Magnetization steps of spins 1 on a ring of 9

All 9 sites have spin s = 1. H = Σ J Sᵢ·Sⱼ over 9 bonds:
J = 1 on 1–2, 1–9, 2–3, 3–4, 4–5, 5–6, 6–7, 7–8, 8–9
Bound the lowest energy E(S) of each total spin. With M the total Sᶻ, which M are provably the ground state's in H − hM?

Bounds on E(S) are rounded outwards (lower ones down, upper ones up), and the largest ε is rounded up. Gaps, steps and percentages come from the printed numbers.

The polarized state has E(9) = 9×1 = 9. A magnon Σ uᵢS⁻ᵢ lowers this by ε if εuᵢ = Σⱼ J sⱼ(uᵢ − uⱼ). Here Σⱼ J sⱼ is 2 on every site, which leads to ε(ε − 3)²(ε³ − 6ε² + 9ε − 3)² = 0. The largest ε is the top root of ε³ − 6ε² + 9ε − 3, just under 3.8794 (2-fold). With each spin split into 2s spins 1/2, magnons are bosons whose hard cores and SᶻSᶻ repulsion (J > 0) only raise the energy, so E(9 − k) ≥ 9 − 3.8794k, and ε is the saturation field.

For S = 3, split H − 2M into solvable pieces, whose minima add up to a lower bound. S(A) sums the spins on the sites A, and a ⊗ b → c gives the sizes of two spins and of their sum. M′ is a piece's own M:
  S₁·S₂ − M′ is least at 1 ⊗ 1 → 0: −2 − 1×0 = −2; likewise S₁·S₉, S₂·S₃, S₃·S₄, S₄·S₅, S₅·S₆, S₆·S₇, S₇·S₈ and S₈·S₉
The pieces' fields total 2×1 = 2 on every site. The sum is −9×2 = −18, so at M = S, E(S) ≥ −18 + 2S.

A moment bound minimizes ⟨H⟩ requiring only ⟨O†O⟩ ≥ 0 for spin polynomials O of a given degree (at degree 3, scalars and vectors on connected sites), and that S² acts as S(S+1) in the moments used. From degree 2 it also uses two facts about a sector's lowest state: ⟨[H, Sᵢ·Sⱼ×Sₖ]⟩ = 0, and ⟨[O, [H, O]]⟩ ≥ 0 for O = Σ c Sᵢ·Sⱼ. At S = 3 the sizes are 4 (<0.1 s), 54 (<0.1 s) and 110 (0.1 s) moments. Certified bounds on E(S), with the pieces retuned for each S:
S | multiplets | magnons ≥ | pieces ≥ | degree 1 ≥ | degree 2 ≥ | degree 3 ≥ | trial ≤
8 | 8 | 5.120 | 5.000 | −1.397 | 4.764 | 5.045 | 5.121
7 | 36 | 1.241 | 1.000 | −4.846 | 0.975 | 1.227 | 1.468
6 | 111 | −2.639 | −3.000 | −7.863 | −2.370 | −2.128 | −1.790
5 | 258 | −6.518 | −7.000 | −10.449 | −5.266 | −5.030 | −4.616
4 | 468 | −10.397 | −10.000 | −12.605 | −7.708 | −7.492 | −7.033
3 | 672 | −14.277 | −12.000 | −14.329 | −9.682 | −9.507 | −9.035
2 | 750 | −18.156 | −13.500 | −15.622 | −11.168 | −11.043 | −10.593
1 | 603 | −22.036 | −13.500 | −16.484 | −12.135 | −12.043 | −11.709
0 | 232 | −25.915 | −13.500 | −16.915 | −12.583 | −12.516 | −12.480

Relative to the spectrum's width, about 9 + 12.48 = 21.48, the worst gaps to the trial energies are 63% for magnons (at S = 0), 14% for pieces (at S = 4), 30% for degree 1 (at S = 8), 3.1% for degree 2 (at S = 4) and 2.2% for degree 3 (at S = 3).

M = S is lowest wherever its trial energy − hS is below the lower bound − hS′ of every other spin S′. That proves these steps below saturation:
  M = 0 between h = 0 and −12.043 + 12.48 = 0.437
  M = 7 between h = 1.468 + 2.128 = 3.596 and 5.12 − 1.468 = 3.652
The widest of these, at M = 0, spans 11% of the saturation field. The table leaves M = 1, 2, 3, 4, 5, 6 and 8 undecided.